Free energy of the spin-½ Heisenberg model on the Shastry–Sutherland lattice with two types of bond at T = 5

The infinite Shastry–Sutherland lattice has sites A, B, C and D in each cell (x,y). With a bare letter meaning cell 0, the bonds of type 1 are the translates of A–B, A–B(−1,0), A–C, A–C(0,−1), B–D, B–D(0,−1), C–D and C–D(−1,0); those of type 2 are the translates of A–D(−1,−1) and B–C. Each site has Pauli matrices σ = (X, Y, Z), and H is the sum of σᵢ·σⱼ over bonds of type 1 and −(1/2) σᵢ·σⱼ over bonds of type 2. Bound f = −T ln tr e^(−H/T) per site.

Bounds are rounded outwards (lower ones down, upper ones up). Gaps and their scale Δ come from the printed numbers, and Δ is rounded up.

Cover the lattice with copies of a tile of N sites. The product of their Gibbs states gives Nf ≤ −T ln tr e^(−H_tile/T) + ⟨cut bonds⟩ (Gibbs–Bogoliubov). For a lower bound, put bonds related by H's symmetries in one class, and divide each coupling in the tile by the share of its class that the tiles keep. H is then the mean of that tiling's symmetric images, and as f is concave in H, Nf is at least the scaled tile's free energy.

The tile 1 = A, 2 = B, 3 = C, 4 = D has these levels.
total spin 0: −17/2, 3/2
total spin 1: −9/2, −1/2, 3/2
total spin 2: 7/2
The trace is e^(17/10) + 3e^(9/10) + 3e^(1/10) + 4e^(−3/10) + 5e^(−7/10) ≈ 21.6145, and the cut bonds average zero, so f ≤ −3.8417. Scaling 1–2, 1–3, 2–3, 2–4, 3–4 by 2 makes the trace e^(17/5) + 3e^(9/5) + 3e^(1/5) + 4e^(−3/5) + 5e^(−7/5) ≈ 55.205, so f ≥ −5.0139.

These are the bounds from the tiles found to keep the most squared coupling, with times that leave out that search.
N | bonds kept | f ≥ | f ≤ | time
4 | 5 of 10 | −5.0139 | −3.8417 | 0.02 s
8 | 12 of 20 | −4.6732 | −3.9181 | 0.05 s
12 | 20 of 30 | −4.5688 | −3.9523 | 3 s

Now order the sites by y, then x, then letter. Give each a shield, a few earlier sites, and let h be its bonds to earlier sites. By strong subadditivity, f is at least the mean over sites of ⟨h⟩ − T[S(site and shield) − S(shield)]. Each term alone is at least −T ln λmax(R), where R is e^(−h/T) traced over the site.
A has the earlier neighbours B(−1,0), C(0,−1), D(−1,−1), and R has eigenvalues 2.028 (×2), 2.321 (×4), 2.584 (×2). Its shield then grows by D(−1,0), D(0,−1), C(1,−1).
B has the earlier neighbours A, D(0,−1), and R has eigenvalues 2.000, 2.377 (×3). Its shield then grows by C(1,−1), D(−1,0), D(1,−1), C(2,−1).
C has the earlier neighbours B, A, D(−1,0), and R has eigenvalues 2.028 (×2), 2.321 (×4), 2.584 (×2). Its shield then grows by C(1,−1), C(−1,0), D(1,−1).
D has the earlier neighbours C, B, and R has eigenvalues 2.000, 2.377 (×3). Its shield then grows by C(1,−1), D(1,−1), D(−1,0), D(0,−1).
So −(5/4) ln(2.584 × 2.377 × 2.584 × 2.377) gives f ≥ −4.54. The Markov entropy decomposition instead minimizes that mean over density matrices that agree wherever their images under H's symmetries overlap, with shields grown to k sites. Its gap to the best tiling's f ≤ −3.9523 is given relative to Δ = 0.753, the most that the best lower bound lets f lie below −T ln 2.
k | unknown averages | f ≥ | gap/Δ | time
2 | 12 | −4.3868 | 58% | 0.3 s
3 | 22 | −4.3276 | 50% | 0.3 s
4 | 78 | −4.2421 | 38% | 0.6 s
5 | 313 | −4.2210 | 36% | 2 s
6 | 1298 | −4.2178 | 35% | 21 s

These are some uncertified averages in the density matrices that attain those bounds, with a dash where none of them holds the sites.
average | k = 2 | k = 3 | k = 6
⟨XX⟩ on A, B | −0.295 | −0.275 | −0.244
⟨XX⟩ on A, D(−1,−1) | 0.180 | 0.179 | 0.149
⟨ZZ⟩ on B(−1,0), C(0,−1) | 0.333 | 0.102 | 0.085
⟨ZZ⟩ on A, D(0,−1) | 0.332 | 0.315 | 0.087
⟨ZZ⟩ on A, C(1,−1) | – | −0.086 | −0.037
⟨ZZ⟩ on B, D(−1,0) | −0.362 | −0.441 | −0.051
⟨ZZ⟩ on C, C(1,−1) | – | 0.166 | 0.036

With translations as the only lattice symmetry, k = 4 gives −4.2810. For comparison, the high-temperature series −T ln 2 − (51/16)T⁻¹ − (55/16)T⁻² + (481/128)T⁻³ is no bound. It is set beside the bounds on f here.
T | k = 4 ≥ | tiles ≤ | series
20 | −14.032 | −13.974 | −14.030
10 | −7.288 | −7.163 | −7.281
5 | −4.243 | −3.952 | −4.211
5/2 | −3.339 | −2.688 | −3.317
5/4 | −3.356 | −2.374 | −3.692